A moment hierarchy for spins 3/2 on an icosidodecahedron with capped pentagons

All 42 sites have spin s = 3/2. H = Σ J Sᵢ·Sⱼ over 120 bonds:
J = 1 on the path 1–2–…–42, 1–3, 1–9, 1–23, 1–24, 2–4, 2–5, 2–8, 2–9, 3–16, 3–17, 3–23, 4–6, 4–15, 4–16, 5–7, 5–8, 6–13, 6–14, 6–15, 7–11, 7–12, 7–13, 8–10, 8–11, 9–24, 9–25, 10–25, 10–26, 11–26, 11–27, 12–27, 12–28, 13–28, 13–29, 14–19, 14–29, 15–18, 15–19, 16–18, 17–21, 17–22, 17–23, 18–20, 18–21, 19–29, 19–31, 20–31, 20–32, 21–32, 21–39, 22–38, 22–39, 23–38, 24–37, 24–38, 25–36, 25–37, 26–35, 26–36, 27–34, 27–35, 28–30, 28–34, 29–31, 30–33, 30–34, 31–33, 32–39, 32–40, 33–40, 33–42, 34–42, 35–42, 36–41, 36–42, 37–41, 38–41, 39–41, 40–42
It has 1.9×10²⁵ states and 120 site symmetries. Enclose its ground-state energy E₀.

Bounds are rounded outwards (lower ones down, upper ones up). Gaps and percentages come from the printed bounds.

Luttinger–Tisza. As a matrix, J + diag(μ) ⪰ 0 for μ = 2.19 on {1,5,10,12,14,16,20,22,30,35,37,40} and 2.66 on {2,3,4,6,7,8,9,11,13,15,17,18,19,21,23…29,31,32,33,34,36,38,39,41,42}. Then H + ½Σ μSᵢ² is a sum of squares, and E₀ ≥ −½Σ μ s(s+1) = −½(12×2.19×3.75 + 30×2.66×3.75) ≥ −198.90. With s² instead, unentangled states have ⟨H⟩ ≥ −119.34.

Or split H into solvable pieces and their symmetry images, and add up the minima. S(A) sums the spins on the sites A:
  0.25 S(1,2,3)² ≥ 0.25×(1/2)×(3/2) = 0.1875 [60 images]
  0.25 S(2,3,4)² ≥ 0.25×(1/2)×(3/2) = 0.1875 [20 images]
Pairs in several pieces get their full J: 2×0.5 = 1 on 1–2, 2–3 (and pairs equivalent by symmetry). Subtract the squares' s(s+1) terms, 60×3.75 = 225. So E₀ ≥ 60×0.1875 + 20×0.1875 − 225 = −210.

Matrix-product states of spin 0 keeping 10, 30, 100 and 300 multiplets (350 s) certify E₀ ≤ −124.89, −130.37, −135.18 and −137.52. From below, minimize ⟨H⟩ over moments that obey ⟨O†O⟩ ≥ 0 for O in a growing span of operators, and two commutator conditions that any ground state meets. Quadratics are Sᵢ·Sⱼ, Sᵢ×Sⱼ and the symmetric traceless tensors SᵢᵃSⱼᵇ (also with i = j). Gaps are relative to the best trial energy, −137.52:
  the identity and the 42 spins, which is Luttinger–Tisza with the best μ (16 moments, <0.1 s): E₀ ≥ −198.20, gap 44%
  + quadratics on the 120 bonds (288 moments, 0.4 s): E₀ ≥ −154.25, gap 12%
  + quadratics on 330 pairs within distance 2 (1379 moments, 8 s): E₀ ≥ −151.57, gap 10%
  + ⟨[H, Sᵢ·Sⱼ×Sₖ]⟩ = 0 on connected sites (1379 moments, 4 s): no gain at this precision
  + ⟨[O†, [H, O]]⟩ ≥ 0 on bonds (1379 moments, 5 s): no gain at this precision
So −3.609 ≤ E₀/42 ≤ −3.274. Entanglement gains at least −119.34 + 137.52 = 18.18, and the enclosure's width, 14.05, is 77% of that.

The quadratics gain 46.63 in reaching −151.57. That bound falls to −163.08 (25% of the gain lost) without Sᵢ·Sⱼ, falls to −194.01 (91% of the gain lost) without Sᵢ×Sⱼ and barely changes without the tensors.

Uncertified mean ⟨Sᵢ·Sⱼ⟩ in the last relaxation (trial state in brackets), for 546 of the 861 pairs:
  distance 1: −1.33 (−1.15) on 60 pairs like 1–2, −1.20 (−1.14) on 60 pairs like 2–3
  distance 2: 1.28 (1.12) on 60 pairs like 1–4, −0.30 (−0.35) on 30 pairs like 1–5, 0.94 (0.72) on 60 pairs like 2–6, 0.01 (0.04) on 60 pairs like 2–11
  distance 3: −0.40 (−0.30) on 120 pairs like 1–6
  distance 4: −0.20 (−0.17) on 30 pairs like 1–12
  distance 5: −0.75 (−0.44) on 60 pairs like 1–28
  distance 6: 1.71 (0.97) on 6 pairs like 1–30
The pieces' gap of 53% arises as the trial state's unrounded correlations give 0.25 S(1,2,3)² ≈ 1.09 against 0.1875 and 0.25 S(2,3,4)² ≈ 1.10 against 0.1875.

With ⟨H⟩ at most the trial energy, quadratics and commutators certify that in any ground state ⟨Sᵢ·Sⱼ⟩, averaged over the 60 pairs like 2–3, is in [−1.5, −0.64], out of [−3.75, 2.25]. Likewise S(S+1) ≤ 165.2, so the total spin is at most 12.